Zero-point energy of ²⁷Al⁷⁴Ge from local energies

The ⁴Σ⁻ state of ²⁷Al⁷⁴Ge, not rotating and with electron spin ignored, is modelled in cm⁻¹ on the whole line by

H = −1.228 d²/dx² + V, V = 20340y² − 800y³ + 1100y⁴, y = 1 − e⁻ˣ < 1.

Here x = 1.2(r − 2.467) for a bond length r in Å, and the reduced mass 19.767 u gives the kinetic coefficient K = 1.228. V was fitted to CCSD(T)/def2-TZVPP energies from 2.22 to 2.91 Å (rms error 0.8 cm⁻¹ about its unrounded minimum) and made to keep a single well outside that range; the rounded numbers define H.

Enclose the lowest eigenvalue E₀, and test the spectroscopic formulas for ²⁷Al⁷⁴Ge against it. All claims are about this model, not about experiment.

Bounds, including any figure marked "at least", are rounded outwards (lower ones down, upper ones up). Slacks and percentages come from the printed numbers.

Expanding, V = 20340(x² − 1.039x³ + 0.6964x⁴ + …). Perturbation theory then gives levels Y₀₀ + ωₑ(v + ½) − ωₑxₑ(v + ½)², with ωₑ = 2√(1.228·20340) = 316.085558, ωₑxₑ = 1.204394 and Dunham's constant Y₀₀ = 0.030526.

A Morse curve D(y − η)² has levels (2v + 1)√(KD)(1 − η) − K(v + ½)². With D = 20199.9 and η = 5×10⁻⁵, V minus that curve is about −5.05×10⁻⁵ + 2.02y + 140.1y² − 800y³ + 1100y⁴, which is at least −0.008 (lowest at y = −0.007). So

E₀ ≥ √(1.228·20199.9)·0.99995 − 1.228/4 − 0.008 ≥ 157.17.

For A = d/dx + W(y), H = K A†A + U with U = V − KW² + K(1 − y)dW/dy, so E₀ ≥ min U. A linear W repeats the Morse comparison. A term wy² in W would cancel the −800y³ at w ≈ −2.53, and keeps U bounded below for |w| < √(1100/1.228) = 29.9. Take

W = −0.51964 + 128.735y − 2.53y²,
U ≈ 157.755 − 0.004039y − 8.291y² − 0.08191y³ + 1092y⁴.

U has minima 157.7395 at y = −0.061 and 157.7390 at y = 0.062, so E₀ ≥ 157.738. That removes 94% of the Morse bound's slack. It is still 0.034 under the best upper bound below, 157.7720211. In an uncertified grid solution the discarded K⟨A†A⟩ accounts for 1.9×10⁻⁵ cm⁻¹, and the rest is the mean of U above the bound.

From above, take φ = exp(−128.27x − 128.8e⁻ˣ). Integrating by parts, 257.6⟨yⁿ⁺¹⟩ = (1.06 − n)⟨yⁿ⟩ + n⟨yⁿ⁻¹⟩, so ⟨y⟩ = 0.004115, ⟨y²⟩ = 0.0038829460, ⟨y³⟩ = 1.7779×10⁻⁵ and ⟨y⁴⟩ = 4.5087×10⁻⁵. The kinetic energy is 1.228·128.27/2, and

E₀ ≤ ⟨H⟩ ≈ 78.757780 + 78.979122 − 0.014223 + 0.049595, at most 157.77228.

The local energy Hφ/φ ≈ 157.821 + 9.49y − 31.83y² − 800y³ + 1100y⁴ has variance σ² = 0.25033. Also V ≥ 20190y², which puts E₁ above 469.6. Temple's inequality, E₀ ≥ ⟨H⟩ − σ²/(E₁ − ⟨H⟩), then lowers ⟨H⟩ by 0.25033/(469.6 − 157.77228) ≈ 0.000803, to E₀ ≥ 157.77147.

Now multiply φ by a polynomial F(y). Any positive ψ gives Barta's bound E₀ ≥ min Hψ/ψ, which is the factorization with W = −ψ′/ψ; a linear program chooses F for it. Temple's bound uses the F of lowest energy (Ritz's). Each slack is the distance below 157.7720211, relative to the anharmonic shift |E₀ − ωₑ/2| = 0.271.

degree ≤ | Barta | slack | Temple | slack | Ritz (upper) | time
0 | 120.82 | 13600% | 157.77147 | 0.20% | 157.77228 | 300 ms
2 | 156.56 | 447% | 157.77147 | 0.20% | 157.77228 | 400 ms
4 | 157.748 | 8.9% | 157.7720210 | 3.7×10⁻⁵% | 157.7720211 | 500 ms
6 | 157.771955 | 0.024% | 157.7720210 | 3.7×10⁻⁵% | 157.7720211 | 700 ms
8 | 157.7720175 | 0.0013% | 157.7720210 | 3.7×10⁻⁵% | 157.7720211 | 1.1 s

Barta's certificate for degree ≤ 4 is F = 1 − 0.01038y + 0.026y² + 0.86y³ + 0.38y⁴. Its local energy dips to 809 at y = −1.516, 157.7488 at y = −0.060 and 157.7493 at y = 0.058, while φ has an rms width of 0.062 in y. Sturm's theorem shows that neither F nor (H − 157.748)(Fφ)/φ has a root with y ≤ 1.

Barta's bound passes Temple's for φ alone at degree 6. For ²⁷Al⁷⁴Ge the best enclosure is 157.7720210 ≤ E₀ ≤ 157.7720211 cm⁻¹. Hence ωₑ/2 = 158.043 is too high by at least 0.27, ωₑ/2 − ωₑxₑ/4 = 157.7417 is too low by at least 0.030 and ωₑ/2 − ωₑxₑ/4 + Y₀₀ = 157.772207 is too high by at least 0.00018.

Gaps and ratios use the printed bounds unless stated. Intermediate decimals and uncertified values are each rounded from full precision. The final lower bound is the table's at degree 4, and the worked certificates are lower rungs.